The kinetic energy of H₂CSe from energy bounds alone

H₂CSe is planar (yz), with C–Se in that order along the twofold axis z. It has C–H = 1.10 Å, C–Se = 1.75 Å and ∠HCSe = 122°. Ĥ is the Coulomb Hamiltonian of 10 electrons (32 more are frozen) in 8 orbitals: 10a₁² 4b₂² 11a₁² 4b₁² 5b₂² of Hartree–Fock (RHF) in cc-pVDZ, and the span of their 3 most occupied MP2 natural virtuals. Its rounded integrals define a finite-basis problem, not the continuum one. Energies are in mEh, with totals counted from E(RHF) = −2438.802 Eh. The Fock levels are 10a₁ −795 (44% on Se), 4b₂ −629 (53% on C), 11a₁ −509 (61% on Se), 4b₁ −385 (61% on Se), 5b₂ −327 (94% on Se), 5b₁ 95 (59% on C), 12a₁ 391 (55% on Se) and 6b₂ 529. Percentages are uncertified weights of orbitals on sets of like atoms and, below, of vectors in excitations i → a of the RHF determinant (only the largest are listed).

ψ is the lowest of 326 ¹A₁ states (in C₂v), and A is the kinetic energy, ½Σp² over the 10 active electrons (in Eh). Operators are projected on these states. Enclose ⟨A⟩ in ψ from the concavity of the lowest energy of Ĥ + λA, using a sharp floor under the second level and these trial states, found anew at each λ in fixed orbitals: Ritz vectors in the Hartree–Fock determinant's Krylov spaces. Bounds are rounded outwards. Widths are taken from the printed bounds; other table entries, intermediate steps and diagnostics use unrounded values.

As exceptions, the worked example's bounds on ⟨A⟩, its δ, each λ* and ratios quoted in the text come from the printed numbers. The Ritz bound U is rounded up, and Temple's L down.

Shell by shell, RHF gives 2×2.124 (10a₁) + 2×1.014 (4b₂) + 2×2.100 (11a₁) + 2×1.485 (4b₁) + 2×1.972 (5b₂) ≈ 17.39. A's spectrum lies between A₋ = 15.3 and A₊ = 25.5. With ψ as a trial state, the lowest ¹A₁ level of Ĥ + λ(A − 17.4) obeys E₀(λ) ≤ E₀(0) + λ(⟨A⟩ − 17.4). So ⟨A⟩ is enclosed by a Ritz bound U ≥ E₀(0) and Temple's L = E − σ²/(β − E) ≤ E₀(±λ), where E and σ are a trial state's mean energy and spread. β is the second level (at λ = 0, 83% 4b₁ → 5b₁) rounded down, and is proved by an untimed Cholesky factorization after lifting the lowest state. λ is in mEh per Eh.

Krylov 4 (4 functions) has U = −64.47. At λ = 50, L = −67.155 − 46.135²/(273 + 67.155) ≈ −73.42, so ⟨A⟩ ≥ 17.4 + (−73.42 + 64.47)/50 ≈ 17.22. At λ = −50, L = −73.047 − 48.748²/(160 + 73.047) ≈ −83.25, so ⟨A⟩ ≤ 17.4 + (−64.47 + 83.25)/50 ≈ 17.78.
λ | E | σ | β | L | ⟨A⟩
−200 | −180.66 | 109 | −143 | −494.06 | ≤ 19.55
−100 | −94.28 | 61.9 | 74 | −117.07 | ≤ 17.93
−50 | −73.05 | 48.7 | 160 | −83.25 | ≤ 17.78
−20 | −66.48 | 44.5 | 202 | −73.86 | ≤ 17.87
−10 | −65.25 | 43.8 | 214 | −72.12 | ≤ 18.17
0 | −64.48 | 43.4 | 226 | −70.98 | –
10 | −64.16 | 43.5 | 237 | −70.43 | ≥ 16.80
20 | −64.27 | 43.8 | 247 | −70.43 | ≥ 17.10
50 | −67.16 | 46.1 | 273 | −73.42 | ≥ 17.22
100 | −79.81 | 52.1 | 307 | −86.85 | ≥ 17.17
200 | −130.11 | 68.5 | 347 | −139.95 | ≥ 17.02

Summed over excited states, the uncertified curvature −E₀″(0) is χ = 2×0.302²/292 (83% 4b₁ → 5b₁) + 2×0.305²/475 (78% 4b₁² → 5b₁²) + 2×0.615²/564 (66% 5b₂ → 6b₂) + 2×0.590²/717 (36% 11a₁ 4b₁ → 5b₁ 12a₁) + … ≈ 0.00467. If the uncertainty δ = U − L(0) = 6.51 and χ stayed constant, ±λ would give a width of 2δ/λ + χλ, which is least, 0.49, at λ* = √(13.02/0.00467) ≈ 53. Of the actual 0.56, rounding aside, about 47% comes from the errors of L, 42% from curvature and the rest from the error of U. Upper bounds E cannot replace L: doing so at λ = ±1 would claim [17.4524, 17.4569], and miss the true 17.4596.

For each trial space, trying round λ in a range set by λ*, the excitation gap and A's spread, and with the width in units of 0.0722, the distance from RHF's 17.3874 to the uncertified true 17.4596:
trial | dimension | ms each | δ | λ* | best λ tried | lower | upper | width
RHF | 1 | <0.1 | 350 | 390 | 200, −50 | A₋ | A₊ | 140
Krylov 2 | 2 | 0.4 | 45 | 140 | 100, −50 | 16.8 | 19.1 | 32
Krylov 4 | 4 | 0.7 | 6.5 | 53 | ±50 | 17.22 | 17.78 | 7.8
Krylov 6 | 6 | 0.9 | 0.76 | 18 | ±20 | 17.38 | 17.56 | 2.5
Krylov 8 | 8 | 1 | 0.074 | 5.6 | ±5 | 17.432 | 17.486 | 0.75
Krylov 12 | 12 | 2 | 0.0019 | 0.90 | ±1 | 17.4553 | 17.4639 | 0.12

From Krylov 4 to Krylov 12, δ shrinks 3400-fold and the width 65-fold. The RHF value, 17.38739, is first excluded by Krylov 8, and Krylov 12 proves that correlation in this space raises ⟨A⟩ by 0.0679 to 0.0766 Eh. Of the uncertified shift, 0.072, changes of occupation (chiefly 11a₁ −0.029, 4b₁ −0.085, 5b₁ +0.090, 12a₁ +0.028 and 6b₂ +0.013) supply 0.107. The other −0.035 is off-diagonal, A_pq times the density matrix, with its largest terms from 4b₁–5b₁ (2×0.550×(−0.0327) ≈ −0.036), 5b₂–6b₂ (2×0.637×(−0.0173) ≈ −0.022) and 10a₁–12a₁ (2×0.345×0.0285 ≈ 0.020).

Varying C–Se, with new orbitals but λ kept near its best value above, Krylov 12 gives:
C–Se | RHF value | β − U | δ | λ | lower | upper
1.50 Å | 17.81 | 381 | 2.5×10⁻⁵ | ±0.5 | 17.8664 | 17.8683
1.75 Å | 17.387 | 292 | 0.0019 | ±1 | 17.4553 | 17.4639
2.00 Å | 17.443 | 217 | 0.021 | ±2 | 17.486 | 17.522
2.40 Å | 17.844 | 165 | 0.048 | ±2 | 17.522 | 17.595
2.80 Å | 18.059 | 254 | 0.00084 | ±0.5 | 18.0355 | 18.0447

So ⟨A⟩ is lower at 1.75 Å than at any other value shown.